Bottom of the lowest band, from local energies, in a centred rectangular lattice with plane group cm

A particle in the infinite continuum has H = −∇² + V, where

V = 0.8 C₁ − 0.2 C₂
C₁ = cos x cos y
C₂ = cos 3x sin y

The coordinates are the phases bᵢ·r of the conventional cell's reciprocal basis, so ∇² = ∂x² + 2∂y², with energies in units of ħ²b₁²/2m. Reciprocal vectors G = (h, j) have integer entries with h + j even, and |G|² = h² + 2j². Bound the least energy E₀, which is measured from V's mean.

Bounds and percentage ranges are rounded outwards (lower limits down, upper ones up). Percentages come from the printed numbers.

Term by term V ≥ −(0.8×1 + 0.2×1) = −1, and subdividing the cell proves V ≥ v = −0.825. To improve on E₀ ≥ −0.825, write H = (∇ + ∇S)†·(∇ + ∇S) + ε, with S real and periodic. Here ε = V + ∇²S − |∇S|² is the local energy of exp(−S). The first term is nonnegative and annihilates exp(−S), so min ε ≤ E₀ ≤ max ε (Barta).

Build S from C₁ and C₂. Each symmetrized wave C below has −∇²C = tC, so its coefficient in ∇Cᵢ·∇Cⱼ is that in CᵢCⱼ times (tᵢ + tⱼ − t)/2.

wave | t | size at most
C₁ | 3 | 1
C₂ | 11 | 1
C₃ = cos 2x | 4 | 1
C₄ = cos 2y | 8 | 1
C₅ = cos 2x cos 2y | 12 | 1
C₆ = cos 2x sin 2y | 12 | 1
C₇ = cos 4x sin 2y | 24 | 1
C₈ = cos 6x | 36 | 1
C₉ = cos 6x cos 2y | 44 | 1

C₁² = 1/4 + (1/4) C₃ + (1/4) C₄ + (1/4) C₅, so |∇C₁|² = 3/4 + (1/4) C₃ − (1/4) C₄ − (3/4) C₅
C₁C₂ = (1/4) C₆ + (1/4) C₇, so ∇C₁·∇C₂ = (1/4) C₆ − (5/4) C₇
C₂² = 1/4 − (1/4) C₄ + (1/4) C₈ − (1/4) C₉, so |∇C₂|² = 11/4 − (7/4) C₄ − (7/4) C₈ + (11/4) C₉

For S = s₁C₁ + s₂C₂, ε has mean −0.75 s₁² − 2.75 s₂², and its terms include C₁ times 0.8 − 3 s₁ and C₂ times −0.2 − 11 s₂.

The coefficients 4/15 and −1/55 would make ∇²S cancel V. Tuned for a term-by-term estimate, S = 0.26 C₁ − 0.018 C₂ gives
ε = −0.051591 + 0.02 C₁ − 0.002 C₂ − 0.0169 C₃ + 0.017467 C₄ + 0.0507 C₅ + 0.00234 C₆ − 0.0117 C₇ + 0.000567 C₈ − 0.000891 C₉.
The waves add up to at most 0.12257 in size, so E₀ ≥ −0.1742.

Tuned for the true minimum, S = 0.25 C₁ − 0.018 C₂ gives
ε = −0.047766 + 0.05 C₁ − 0.002 C₂ − 0.015625 C₃ + 0.016192 C₄ + 0.046875 C₅ + 0.00225 C₆ − 0.01125 C₇ + 0.000567 C₈ − 0.000891 C₉.
At (0, π/2), ε ≈ −0.1270, and subdivision proves −0.1322 ≤ ε ≤ 0.051 everywhere.

Since min ε is concave in S, it can be maximized numerically, and then proved by subdivision. The listed waves join S in order of their terms' sizes in the last ε above. The shortfall is measured from the upper end of −0.05388 ≤ E₀ ≤ −0.05387, which Ritz's method and a Schur complement give in 440 fully symmetric functions (the ground state is positive, so it has that symmetry).

waves in S | rounded coefficients of C₁, C₂ | E₀ ≥ | relative shortfall | time
C₁ and C₂ | 0.24, −0.018 | −0.1295 | 140% | 24 ms
+ C₄, C₅ | 0.26, −0.019 | −0.0812 | 51% | 36 ms
+ C₃, C₆, C₇ | 0.26, −0.018 | −0.0587 | 9.0% | 41 ms
+ C₈, C₉ | 0.26, −0.018 | −0.0585 | 8.6% | 58 ms
+ 9 more from the previous row's ε | 0.27, −0.018 | −0.0555 | 3.0% | 0.1 s
+ 18 more from the previous row's ε | 0.27, −0.018 | −0.0553 | 2.7% | 0.3 s

The dual of the first row minimizes the energy over densities subject only to the uncertainty relation ⟨−∇²⟩ ≥ (9/4) ⟨C₁⟩²/⟨3/4 + (1/4) C₃ − (1/4) C₄ − (3/4) C₅⟩ and those for other mixtures of C₁ and C₂. These means are uncertified:

mean of | relaxed density | ground state
C₁ | −0.29 | −0.13
C₂ | 0.007 | 0.009
−∇² | 0.11 | 0.053

Second-order perturbation theory gives −0.8²×(1/4)/3 − 0.2²×(1/4)/11 ≈ −0.054242, which is provably too low, by 0.67% to 0.70% of |E₀|.